Weighted clusters for the spin-1/2 ring-exchange model on the doubled CdSO₄ net, J = (1, 1, 1), K = 0.1

Spins 1/2 sit on the infinite doubled CdSO₄ net (two copies, or layers, joined site by site). Its 3D cell has four sites (A1 to A4), and A1(1,0,0) is A1 shifted by (1,0,0) cells. Each cell's ten bonds form three symmetry classes:
class 1, J₁ = 1: A1–A1(1,0,0), A2–A2(0,1,0), A3–A3(0,1,0), A4–A4(1,0,0) (in a layer, making chains)
class 2, J₂ = 1: A1–A2, A1–A2(0,0,1), A3–A4, A3–A4(0,0,−1) (in a layer, making chains)
class 3, J₃ = 1: A1–A4, A2–A3 (rungs, making dimers)
H = Σ J Sᵢ·Sⱼ + K Σ R counts each bond once, with K = 0.1 and ħ = 1. Each cell has a term R on the rings A1–A2–A3–A4 and A1–A2(0,0,1)–A3(0,0,1)–A4. It is the cyclic permutation of the four spins plus its inverse. Bound the ground-state energy per site, e.

Bounds are rounded outwards (lower ones down, upper ones up). Unless stated otherwise, gaps and percentages come from the printed numbers.

Let c₁, c₂, c₃ be the means of ⟨S·S⟩ over each class and r that of ⟨R⟩ over the rings. Then e = c₁ + c₂ + 0.5 c₃ + 0.05 r. One bond has S·S = −3/4, 1/4 at total spin 0, 1, with levels −0.75, 0.25. R lies between −2 and 2. Term by term, e ≥ −(5/2) × 0.75 − (1/2) × 0.2 = −1.9750.

Any state bounds e from above. These repeat a unit along the given cell vectors, perhaps with commuting or disjoint gates on top, so that interval arithmetic can evaluate them on the infinite lattice.
optimized unit | repeated by | e ≤
eight unentangled spins | (1,1,0) (1,−1,0) (0,0,1) | −0.625 + 10⁻⁶
one 16-site cluster | (2,0,0) (0,2,0) (0,0,1) | −0.7131
one 16-site cluster joined by four 4-site gates | (1,1,0) (1,−1,1) (1,−1,−1) | −0.7541

For Anderson's cluster bound, spread one cell's total couplings, 4 for c₁, 4 for c₂, 2 for c₃ and 0.2 for r, over the matching terms in a cluster, to make an operator W. Averaged over its symmetry copies, ⟨W⟩ = 4e in the ground state, so e ≥ λ/4 for its lowest eigenvalue λ. The weights can be tuned, and other terms added with weights that cancel over equivalent places, since neither changes that average. These are six of 42 clusters tried with tuned weights, each the best trade-off of bound and simplicity in its size range, except IV, picked as a weaker contrast:
I, a square with three of its twelve neighbours: A1, A2, A3, A4, A1(−1,0,0), A4(−1,0,0), A1(1,0,0)
II, A1 with its five neighbours and two further sites: A1, A4, A1(1,0,0), A1(−1,0,0), A2, A2(0,0,1), A3, A3(0,0,1)
III, A1 with its five neighbours and five further sites: A1, A1(−1,0,0), A1(1,0,0), A2, A2(0,0,1), A4, A4(−1,0,0), A4(1,0,0), A3, A3(0,0,1), A1(−2,0,0)
IV, a hexagon with six of its 18 neighbours: A1, A2, A1(0,0,−1), A1(1,0,−1), A2(1,0,0), A1(1,0,0), A3, A3(1,0,0), A4, A4(1,0,0), A4(0,0,−1), A4(1,0,−1)
V, A1 with its five neighbours and seven further sites: A1, A1(−1,0,0), A1(1,0,0), A2, A2(0,0,1), A4, A4(−1,0,0), A4(1,0,0), A3, A3(0,0,1), A1(−2,0,0), A2(−1,0,0), A2(−1,0,1)
VI, A1 with its five neighbours and ten further sites: A1, A4, A1(1,0,0), A1(−1,0,0), A2, A2(0,0,1), A3, A3(0,0,1), A4(1,0,0), A4(−1,0,0), A1(2,0,0), A1(−2,0,0), A2(1,0,0), A2(−1,0,0), A2(1,0,1), A2(−1,0,1)

The table has certified lower bounds on e, with the number of free weights in brackets. The gap is from a row's best bound to the best trial state's energy, relative to 0.7666, that state's depth below the infinite-temperature energy 0.0125.
cluster | sites | bonds by class | equal weights | tuned weights | added pair terms | added four-site terms | gap | seconds
I | 7 | 3+2+3 | −1.0326 | −0.9542 (5) | −0.9496 (12) | −0.9496 (54) | 26% | 0.1
II | 8 | 2+4+3 | −0.9834 | −0.8714 (2) | −0.8714 (4) | −0.8714 (12) | 15% | 0.2
III | 11 | 5+4+5 | −0.9433 | −0.8662 (8) | −0.8582 (24) | not run | 14% | 0.4
IV | 12 | 4+8+6 | −1.0324 | −1.0146 (1) | none free | none free | 34% | 0.4
V | 13 | 5+6+5 | −0.9045 | −0.8518 (9) | −0.8372 (32) | not run | 11% | 3
VI | 16 | 6+8+5 | −0.8839 | −0.8385 (6) | −0.8235 (22) | not run | 9.1% | 22
On VI, tuned weights close 35% of the gap from −0.8839 and added pair terms 12%. The 11 sites of III beat the 12 of IV by 0.1564.

Number the sites of VI from 1 to 16. Each row's terms share its weight evenly.
for | terms | equal weight | mean in a ground state of that W | tuned weight
c₁ | 1–3, 1–4 | 4/3 | −0.287 | 2.6
c₁ | 2–9, 2–10 | 4/3 | −0.438 | 0.63
c₁ | 3–11, 4–12 | 4/3 | −0.434 | 0.77
c₂ | 1–5, 1–6 | 1 | −0.328 | 1.77
c₂ | 2–7, 2–8 | 1 | −0.250 | 0.76
c₂ | 3–13, 3–15, 4–14, 4–16 | 2 | −0.345 | 1.47
c₃ | 1–2 | 0.4 | −0.165 | 1.16
c₃ | 3–9, 4–10 | 0.8 | −0.245 | 0.59
c₃ | 5–7, 6–8 | 0.8 | −0.527 | 0.25
r | 1–5–7–2, 1–6–8–2 | 0.2 | −0.204 | 0.2
Equal weights let c₃ be −0.527 on 5–7 but −0.165 on the equivalent 1–2. Tuning gives these two terms the weights 0.13 and 1.2, and both means become −0.300 in a mixture of the tuned W's lowest states. For total Sᶻ = 1, 2, 3, 4, 5, W's lowest levels are −3.3537, −3.3537, −3.3537, −3.1323, −2.8016, and no other sector goes below the least of them. With these rounded weights, interval Cholesky factorization proves W ≥ −3.3537, so e ≥ −0.8385.

That optimum still tells apart operators that the lattice makes equivalent. Added terms equalize the sets (a), (b) and (c) in turn, each the best of up to four tried, using seven of the 16 further free weights.
set | added terms | mean just before its turn | weight
(a) | S·S on 1–13, 1–14, 1–15, 1–16 | 0.200 | −2.19
(a) | S·S on 3–5, 3–6, 4–5, 4–6 | 0.226 | 1.02
(a) | S·S on 7–9, 7–10, 8–9, 8–10 | 0.243 | 0.65
(a) | S·S on 11–13, 11–15, 12–14, 12–16 | 0.250 | 0.52
(b) | S·S on 1–11, 1–12 | 0.184 | −0.54
(b) | S·S on 3–4 | 0.205 | 0.38
(b) | S·S on 9–10 | 0.243 | 0.16
(c) | S·S on 1–9, 1–10 | 0.207 | 0.25
(c) | S·S on 2–3, 2–4 | 0.201 | −0.28
(c) | S·S on 9–11, 10–12 | 0.229 | 0.03
The ten earlier weights are now 2.45, 1.24, 0.31, 2.18, 1.29, 0.53, 1.58, 0.21, 0.21, 0.2. With this rounding, W ≥ −3.2973, so e ≥ −0.8244, a gain of 0.0141. With unrounded weights, the three steps bring 74%, 23% and 3% of the gain. The table's −0.8235 comes from a separate certificate, with all 22 free weights tuned to seven decimals.

The best lower bound is the table's entry for VI with added pair terms, whose certificate isn't printed. So −0.8235 ≤ e ≤ −0.7541, which is 0.1291 to 0.1985 below the unentangled state's −0.625. Diagonalizing 16 sites with periods (1,1,0) (1,−1,1) (1,−1,−1) gives an uncertified −0.8307, which the lower bound rules out for the infinite lattice.
uncertified mean | optimum of cluster VI | best trial state | difference × coefficient in e
c₁ | −0.3343 | −0.2910 | 0.0433
c₂ | −0.3381 | −0.3117 | 0.0264
c₃ | −0.3007 | −0.3094 | −0.0044
r | −0.0132 | 0.0662 | 0.0040
The last column adds up to 0.0693, which differs from cluster VI's gap of 0.0694 owing to rounding.

Retuning cluster V, without added terms, at other values of K gives these bounds, beside its uncertified means:
K | e ≥ | c₁ | c₂ | c₃ | r
−0.5 | −1.0425 | −0.21 | −0.33 | −0.46 | 1.10
−0.3 | −0.9429 | −0.26 | −0.35 | −0.41 | 0.87
−0.1 | −0.8734 | −0.32 | −0.35 | −0.35 | 0.49
0.3 | −0.8891 | −0.35 | −0.32 | −0.26 | −0.63
0.5 | −0.9725 | −0.31 | −0.29 | −0.24 | −1.02
0.9 | −1.2388 | −0.18 | −0.26 | −0.16 | −1.60
Used as a trial state at another K, the original ground state has energy e + (0.5 r)(K − 0.1), which can't be below that row's bound. Since e ≤ −0.7541, K = 0.5 gives r ≥ (−0.9725 + 0.7541)/0.2 ≥ −1.092 and K = −0.3 gives r ≤ (−0.9429 + 0.7541)/(−0.2) ≤ 0.944.